Delsarte–Yudin bounds for 8 particles on a circle with the flat-topped repulsion exp(−(r/1.2)³)

N = 8 classical particles lie on the unit circle in ℝ², and r is the chord between two. The energy E sums exp(−(r/1.2)³) over all 28 pairs, and E₀ is its minimum. Particles may coincide.

Bounds, including those on the energy's second difference in N, are rounded outwards (lower ones down, upper ones up). Gaps and the slack on the trial come from the printed bounds.

Write exp(−(r/1.2)³) as f(t), with t = x·y = 1 − r²/2. For a pair at the angle θ put P_k(t) = cos kθ. By the addition theorem, each structure factor S_k = 1 + (1/4) Σ_pairs P_k(t) is a sum of squares. For h = Σ c_k P_k,
E = 32 c₀ − 4 h(1) + Σ_pairs (f − h) + 4 Σ_(k≥1) c_k S_k,
so E₀ ≥ 32 c₀ − 4 h(1) if h ≤ f and c₁, c₂, … ≥ 0. Numerically f = 0.375 + 0.512 P₁ + 0.158 P₂ − 0.00496 P₃ − 0.0244 P₄ − 0.0108 P₅ − 0.00297 P₆ + … The negative P₃ term rules out h = f.

Linear programs find h, and interval arithmetic proves h ≤ f. The dual optimum (uncertified) gives a particle w partners at each contact point t, and its first negative S_k shows the least degree worth trying next.
degree | t (w) with w ≥ 0.01 | f(t) | lower bound | next S_k ≤ −0.002 (k ≤ 30) | seconds
1 | −0.143 (7) | 0.135 | 3.79 | S₂ = −5.7 | 0.03
2 | −1 (2.1), 0.051 (4), 1 (0.89) | 0.01, 0.22, 1 | 7.18433 | S₃ = −0.82 | 0.02
3 | −1 (2), 0 (4), 1 (1) | 0.01, 0.195, 1 | 7.1916291 | – | 0.04

The best of 300 descents puts the particles on 4 sites, to within r = 0.02: 4 sites holding 2. Pairs of sites lie at t = −1 (×2), 0 (×4). Its S_k start 0, 0, 0, 8.0, 0, 0. Its verified energy gives 7.1916291 ≤ E₀ ≤ 7.1916292. Random positions average 10.493, so the correlation energy (the amount that the upper bound saves) is 3.301. Relative to the correlation energy, the gap is 103% at degree 1, 0.22% at 2 and under 0.0001% at 3.

A short certificate is exactly
h = 0.349737 + 0.49079 P₁ + 0.15514 P₂ + 0.00433 P₃,
with h ≤ f proved on 26 subintervals. It has h(1) = 0.999997 against f(1) = 1, so E₀ ≥ 7.1915960. Its slack on the trial is 3.32×10⁻⁵. From unrounded values, the S_k supply under 0.1% of that. The table shares out the rest, assigning the trial's pairs to the nearest local minimum of f − h.
t | P₁, P₂, P₃ | f | h | pairs | share of slack
−1 | −1, 1, −1 | 0.009758 | 0.009757 | 8 | 33.1%
6×10⁻⁵ | 6×10⁻⁵, −1, −0.0002 | 0.194626 | 0.194626 | 16 | 30.7%
1 | 1, 1, 1 | 1.000000 | 0.999997 | 4 | 36.2%

The same h gives E₀ ≥ 0.1748685N² − 0.4999985N for every N.
N | lower | trial's sites × occupancy | upper
6 | 3.295 | 2×2 + 2×1 | 3.551
7 | 5.068 | 3×2 + 1×1 | 5.236
8 | 7.1915960 | 4×2 | 7.1916292
9 | 9.664 | 1×3 + 3×2 | 9.894
10 | 12.486 | 2×3 + 2×2 | 12.746
With the best bounds for 8, this puts E₀(9) − 2E₀(8) + E₀(7) between 0.34 and 0.75.

Must particles come close? If all pairs have r ≥ r₀, h ≤ f is only needed there, and degree 30 gives E ≥ 7.19313 for r₀ = 0.02. That exceeds the upper bound, so every ground state has a pair with r < 0.02.